Particular solutions in a convex pentagon

The vertices are A(0, 0), B(6, 2), C(6, 5), D(2, 5) and E(0, 2), anticlockwise. Enclose the lowest eigenvalues of the continuum −∇² with hard walls.

Bounds are rounded outwards (lower ones down, upper ones up), and the relative error ε is rounded up.

In polar coordinates about a corner, with θ = 0 on the next side and continuous across the polygon, write [ν] = J_ν(1.03r) sin νθ. If ν is a multiple of 180°/angle, this vanishes on both adjacent sides. The sum u of the terms below solves −∇²u = 1.03²u exactly, and is fitted to be small on the walls. Every fit starts from an accurate finite-element estimate of the level.

corner | angle | terms | r, θ at (3, 3) | value there
A | 71.57° | −1.34[2.515] − 1.14[5.030] | 4.243, 26.6° | −0.6280
B | 108.43° | 1.33[1.660] − 0.16[3.320] + 0.22[4.980] | 3.162, 71.6° | 0.5684
C | 90° | 0.5[2] + 1.31[4] | 3.606, 33.7° | 0.4174
D | 123.69° | 1.74[1.455] + 0.01[2.911] + 0.72[4.366] + 0.23[5.821] | 2.236, 60.3° | 0.8932
E | 146.31° | 0.01[1.230] + 0.19[2.461] − 1.19[3.691] + 0.12[4.921] | 3.162, 108.4° | −0.2493

side | u at its midpoint, corner by corner | proved bound on its size along the side
AB | −0.2821 + 0.0130 + 0.2669 = −0.0022 | 0.0072
BC | −0.1338 + 0.1896 − 0.0573 = −0.0015 | 0.0027
CD | 0.1854 + 0.3308 − 0.5208 = −0.0046 | 0.0047
DE | −0.2791 − 0.1822 + 0.4590 = −0.0023 | 0.0087
EA | −0.0411 − 0.0722 + 0.1125 = −0.0008 | 0.015

On the disc of radius 1.85 about (3, 3), the angular mean of u is 1.002 J₀(1.03r), whose square integrates to 1.002²π×1.85²(J₀² + J₁²), with J₀ = 0.279 and J₁ = 0.581 at the rim. So ‖u‖ ≥ 2.11. Then ε = (wall maximum)√area/‖u‖ ≤ 0.015√21/2.11 ≤ 0.033, and Moler–Payne puts a level between 1.03²/(1 ± ε), in [1.027, 1.098]. It is λ₁, since finite elements prove λ₂ ≥ 2.00. Longer sums, with the wavenumber refitted, give:

terms | relative error ε | lower | upper | time
16 | 0.031 | 1.025 | 1.092 | 0.2 s
24 | 0.0012 | 1.0565 | 1.0591 | 0.2 s
32 | 1.3×10⁻⁵ | 1.057755 | 1.057783 | 0.3 s
40 | 3.1×10⁻⁶ | 1.0577656 | 1.0577722 | 0.3 s
48 | 4.4×10⁻⁷ | 1.05776842 | 1.05776936 | 0.3 s

With one corner left out and all 32 terms placed at the others, ε is 0.018 without D (ν = 1.455), 0.011 without E (ν = 1.230), 0.0057 without B (ν = 1.660), 0.00033 without A (ν = 2.515) and 0.00017 without C (ν = 2).

Higher levels are enclosed in the same way, and numbered by finite-element bounds on their neighbours.

level | the one before ≤ | the next ≥ | ε, 48 terms | enclosure
2 | 1.06 | 3.00 | 1.5×10⁻⁶ | 2.0130335 to 2.0130397
3 | 2.02 | 3.44 | 2.3×10⁻⁶ | 3.038478 to 3.038493
4 | 3.04 | 4.56 | 2.7×10⁻⁶ | 3.477576 to 3.477595